Local energies of the spin-(1, ½, ½) Heisenberg distorted diamond chain

Each cell n ∈ ℤ has spins aₙ, bₙ and cₙ of lengths 1, ½ and ½ (ħ = 1), and

H = Σₙ [aₙ·bₙ + cₙ·aₙ₊₁ + 0.25 bₙ·cₙ + 0.5 (aₙ·cₙ + bₙ·aₙ₊₁)].

Bound the ground-state energy per cell, e, by Barta's inequality with Jastrow functions.

Bounds are rounded outwards (lower ones down, upper ones up), but a fraction's decimal after ≈ is rounded to the nearest. Gaps come from the printed bounds.

No pattern of turns by π about z, repeating every one or two cells, makes all off-diagonal elements negative. So replace each by minus its size, which gives an energy e′ ≤ e. The gaps below include e − e′. The ground state is then nonnegative, so for any ψ > 0, e′ is an average of the local energy Hψ/ψ per cell over configurations, and at least its minimum. For spins of length s and z component m, put ψ = φ Π √binomial(2s, s + m). A step from m to m ± 1 then contributes s ∓ m in place of a square root. A pattern lists the sites in the order a₁, b₁, c₁, a₂, … and repeats. In patterns, +, 0 and − are m = 1, 0 and −1.

For φ = 1 the local energy is 1.5625 on +↑↑, −1.6875 on +↑↓, −4.4375 on +↓↓ and −1.4375 on 0↑↑, and a search of all patterns finds nothing lower than −4.4375.

For φ = Πₙ u^((aᶻₙ)²), lowering aᶻₙ and raising bᶻₙ multiplies φ by u^(−2aᶻₙ + 1); lowering cᶻₙ and raising aᶻₙ₊₁, by u^(2aᶻₙ₊₁ + 1); lowering bᶻₙ and raising cᶻₙ, by 1; lowering aᶻₙ and raising cᶻₙ, by u^(−2aᶻₙ + 1); lowering bᶻₙ and raising aᶻₙ₊₁, by u^(2aᶻₙ₊₁ + 1) (with the values before the move).

pattern | local energy | at u = 9/5
+↑↑ | 1.5625 | 1.5625
+↑↓ | −0.1875 − 1.5u⁻¹ | −1.0208
+↓↓ | −1.4375 − 3u⁻¹ | −3.1042
0↑↑ | 0.0625 − 1.5u | −2.6375
0↑↓ | −0.1875 − 1.5u | −2.8875

Each piece of the local energy depends on at most three consecutive spins, so a configuration is a path through overlapping words, and the lowest is a cycle. The table shows a few, including the lowest from a search of them all, the pattern +↓↓, so e ≥ −149/48 ≈ −3.1042.

For φ = Πₙ u^(2 (aᶻₙbᶻₙ + cᶻₙaᶻₙ₊₁)) v^(2 (aᶻₙcᶻₙ + bᶻₙaᶻₙ₊₁)) w^(2 bᶻₙcᶻₙ), lowering aᶻₙ and raising bᶻₙ multiplies φ by u^(−2cᶻₙ₋₁ + 2aᶻₙ − 1) v^(−2bᶻₙ₋₁ − 2cᶻₙ + 2aᶻₙ₊₁) w^(2cᶻₙ); lowering cᶻₙ and raising aᶻₙ₊₁, by u^(−2aᶻₙ₊₁ + 2bᶻₙ₊₁ − 1) v^(−2aᶻₙ + 2bᶻₙ + 2cᶻₙ₊₁) w^(−2bᶻₙ); lowering bᶻₙ and raising cᶻₙ, by u^(−2aᶻₙ + 2aᶻₙ₊₁) v^(2aᶻₙ − 2aᶻₙ₊₁); lowering aᶻₙ and raising cᶻₙ, by u^(−2cᶻₙ₋₁ − 2bᶻₙ + 2aᶻₙ₊₁) v^(−2bᶻₙ₋₁ + 2aᶻₙ − 1) w^(2bᶻₙ); lowering bᶻₙ and raising aᶻₙ₊₁, by u^(−2aᶻₙ + 2cᶻₙ + 2bᶻₙ₊₁) v^(−2aᶻₙ₊₁ + 2cᶻₙ₊₁ − 1) w^(−2cᶻₙ).

pattern | local energy | at u = 3/4, v = 8/9, w = 15/16
+↑↑ | 1.5625 | 1.5625
+↑↓ | −0.1875 − v²w − 0.5u²w | −1.1919
+↓↓ | −1.4375 − 2u²v⁴w⁻¹ − u⁴v²w⁻¹ | −2.4533
0↑↑ | 0.0625 − v²w⁻¹ − 0.5u²w⁻¹ | −1.0803
0↑↓ | −0.1875 − u⁻²w − 0.5v⁻²w | −2.4474
+↑↓−↓↑ | 0.4375 − u⁻⁴v²w − 0.125u⁻⁴v⁴ | −2.1502
+↓↑−↑↓ | −0.5625 − 2u²v⁻⁴w − 0.125u⁴v⁻⁴ | −2.3153
0↑↑0↓↓ | 0.0625 − u⁻²w⁻¹ − 0.5v⁻²w⁻¹ | −2.5088

With words of six spins, the search finds no cycle below the pattern 0↑↑0↓↓, so e ≥ −5419/2160 ≈ −2.5088.

A matrix-product state of bond dimension 32 gives e ≤ −2.168. Each row below optimizes one factor for every product of z components of its type and of even degree. Distances count places in the order above. The factors printed above were simplified, so a row of the same type can do better. A gap is the distance to −2.168 as a fraction of |e| ≈ 2.168.

products | factors | e ≥ | gap | some lowest patterns | time
one site | 1 | −3.024 | 39% | +↓↓, 0↑↓, −↑↑ | 0.01 s
pairs, distance ≤ 1 | 4 | −2.722 | 26% | +↓↓, 0↑↓, −↑↑ | 0.01 s
pairs, distance ≤ 2 | 7 | −2.424 | 12% | +↓↓, 0↑↓, −↑↑ | 0.01 s
pairs, distance ≤ 3 | 10 | −2.424 | 12% | +↓↓, 0↑↓, −↑↑ | 0.05 s
pairs, distance ≤ 4 | 13 | −2.387 | 10% | +↓↓, 0↑↓, −↑↑ | 0.3 s
degree ≤ 4, distance ≤ 2 | 10 | −2.391 | 10% | +↓↓, 0↑↓, −↑↑ | 0.03 s
degree ≤ 4, distance ≤ 3 | 23 | −2.347 | 8.3% | +↓↓, 0↑↓, −↑↑ | 0.2 s

So local energies and that state give −2.347 ≤ e ≤ −2.168. The lower bound comes from the optimized factors of the row “degree ≤ 4, distance ≤ 3”, by a separate certificate that is not printed. For comparison, locally translation-invariant density matrices on nine spins give e ≥ −2.196 (0.5 s), a gap of 0.028, which is 6.4 times narrower than the 0.179 of local energies. Altogether, with those density matrices, −2.196 ≤ e ≤ −2.168.